30 strictly correlated electrons in a dome-shaped cloud with a Gaussian core

In continuous three-dimensional space, 30 electrons have a density ρ that is the sum of a part ∝ exp(−r²), holding 4, and a part ∝ (1 − r²/100)^(3/2) for r < 10, holding 26. Pairs at distance d repel with w = 1/d. V is the least mean repulsion of any plan, a joint distribution of the 30 positions with density ρ.

Bounds on V are rounded outwards (lower ones down, upper ones up), and percentages come from the printed numbers unless stated otherwise. Each ⟨1/r⟩_k is rounded up.

A simple plan puts electron k in the k-th concentric shell of unit charge, in a random direction. By Newton's theorem it sees the inner ones as central charges, so V ≤ Σ(k − 1)⟨1/r⟩_k ≤ 1·1.11 + 2·0.839 + 3·0.659 + 4·0.502 + 5·0.383 + 6·0.320 + 7·0.283 + 8·0.258 + 9·0.239 + 10·0.225 + 11·0.212 + 12·0.202 + 13·0.193 + 14·0.185 + 15·0.178 + 16·0.172 + 17·0.166 + 18·0.161 + 19·0.156 + 20·0.151 + 21·0.146 + 22·0.142 + 23·0.138 + 24·0.134 + 25·0.130 + 26·0.125 + 27·0.121 + 28·0.116 + 29·0.109 ≤ 74.8.

Upper bounds. The mean number N(r) within r is 1, 2, … at r = 0.765, 1.06, 1.35, 1.73, 2.32, 2.91, 3.35, 3.72, 4.04, 4.33, 4.59, 4.84, 5.08, 5.30, 5.52, 5.73, 5.94, 6.14, 6.34, 6.55, 6.75, 6.96, 7.17, 7.40, 7.63, 7.88, 8.15, 8.47, 8.88. Cut ρ into 3000 thin shells of equal weight, deal them into 100 equally likely configurations, optimize each one's angles and rotate it at random. Placing electrons at N(r) = t, 1 + t, 2 + t, … for 0 < t < 1 gives V ≤ 67.894, the zigzag t, 2 − t, 2 + t, 4 − t, 4 + t, … gives 67.838, and annealing the deal gives 67.812 (25 s).

Lower bounds. Suppose w ≥ g = u(r) + u(r′) + Σ_{l≤L} K_l(r, r′) P_l(cos θ) at all radii and mutual angles θ, where each kernel K_l is positive semidefinite. Summed over all pairs and self-pairs, its term is a sum of squared multipole moments, which average at least those of ρ (zero for l > 0). So V ≥ 29∫ρu + ½∬ρρK₀ − ½Σ∫ρK_l(r, r). A semidefinite program finds g in 22 radial splines, and interval arithmetic checks it everywhere, lowering it slightly where needed. Gaps to the best plan are relative to its repulsion:
L | unknowns | V ≥ | gap | time | g at r = r′ = 5.5
0 | 253 | 49.161 | 28% | 3 s | 0.091
1 | 506 | 62.891 | 7.3% | 7 s | 0.128 + 0.060 cos θ
2 | 759 | 65.751 | 3.0% | 7 s | 0.141 + 0.079 cos θ + 0.029 P₂
3 | 1012 | 67.127 | 1.0% | 9 s | 0.149 + 0.095 cos θ + 0.049 P₂ + 0.020 P₃
4 | 1265 | 67.556 | 0.38% | 11 s | 0.154 + 0.104 cos θ + 0.061 P₂ + 0.031 P₃ + 0.010 P₄
6 | 1771 | 67.765 | 0.069% | 18 s | 0.158 + 0.113 cos θ + 0.074 P₂ + 0.044 P₃ + 0.022 P₄ + 0.009 P₅ + 0.002 P₆
8 | 2277 | 67.766 | 0.068% | 29 s | 0.158 + 0.113 cos θ + 0.074 P₂ + 0.044 P₃ + 0.022 P₄ + 0.009 P₅ + 0.002 P₆
Terms of g under 0.0005 in size are left out.

So 67.766 ≤ V ≤ 67.812. What follows is uncertified. In the best plan, multipole fluctuations account for 3% of the unrounded gap (l = 1), 4% (l = 2), 4% (l = 3), 8% (l = 4), 4% (l = 5) and 4% (l = 6). The rest is any other l, w − g on the plan's pairs, and discretization.

The bound's derivative approximates the Kantorovich potential v = δV/δρ; a trap −v would balance the repulsion. The last three columns are averages over the best plan, for an electron at r and for the count within r:
r | N(r) | ρ | v − v(9.4) | r² × outward force | distance to nearest neighbour | count's variance
0.41 | 0.19 | 0.63 | 4.98 | 0.12 | 1.4 | 0.2
0.62 | 0.59 | 0.51 | 4.81 | 0.36 | 1.4 | 0.2
1.6 | 3.70 | 0.076 | 3.82 | 2.44 | 1.7 | 0.2
3.4 | 7.12 | 0.018 | 2.50 | 6.75 | 3.0 | 0.1
4.4 | 10.26 | 0.015 | 1.96 | 9.83 | 3.6 | 0.8
5.2 | 13.54 | 0.013 | 1.57 | 12.66 | 4.2 | 1.3
5.9 | 16.82 | 0.011 | 1.26 | 15.25 | 4.4 | 1.4
6.5 | 19.76 | 0.0092 | 1.00 | 17.49 | 4.4 | 2.5
7.2 | 23.12 | 0.0070 | 0.723 | 19.74 | 4.8 | 1.6
7.9 | 26.08 | 0.0049 | 0.469 | 21.49 | 5.3 | 1.0
9.1 | 29.39 | 0.0015 | 0.0858 | 23.90 | 5.4 | 0.5
9.4 | 29.77 | 0.00084 | 0 | 24.34 | 5.9 | 0.3

How closely the rounded series for g follow w at r = r′ = 5.5 (rounded and not yet lowered, they can slightly exceed it):
θ | w | L = 1 | L = 2 | L = 4 | L = 8
15° | 0.696 | 0.186 | 0.243 | 0.341 | 0.390
30° | 0.351 | 0.180 | 0.228 | 0.292 | 0.314
45° | 0.238 | 0.170 | 0.204 | 0.233 | 0.236
60° | 0.182 | 0.158 | 0.177 | 0.182 | 0.181
75° | 0.149 | 0.144 | 0.150 | 0.147 | 0.149
90° | 0.129 | 0.128 | 0.127 | 0.127 | 0.129
105° | 0.115 | 0.112 | 0.109 | 0.115 | 0.115
120° | 0.105 | 0.098 | 0.098 | 0.105 | 0.105
150° | 0.094 | 0.076 | 0.091 | 0.092 | 0.094
180° | 0.091 | 0.068 | 0.091 | 0.090 | 0.090

Each program's dual is a relaxed pair distribution. In any plan 30 + 2⟨Σ_{i<j} P_l(cos θ)⟩ is a mean square, but these distributions need to keep it nonnegative only for l ≤ L:
l | L = 1 | L = 2 | L = 4 | L = 8 | plan
1 | 0.1 | 0.1 | 0.1 | 0.05 | 0.1
2 | −398 | 0.8 | 0.7 | 0.6 | 0.7
3 | 72 | −407 | 1.9 | 2.8 | 3
4 | 343 | 300 | 14 | 12 | 13
5 | −21 | 20 | −187 | 10 | 4
6 | −219 | 297 | 201 | 8 | 7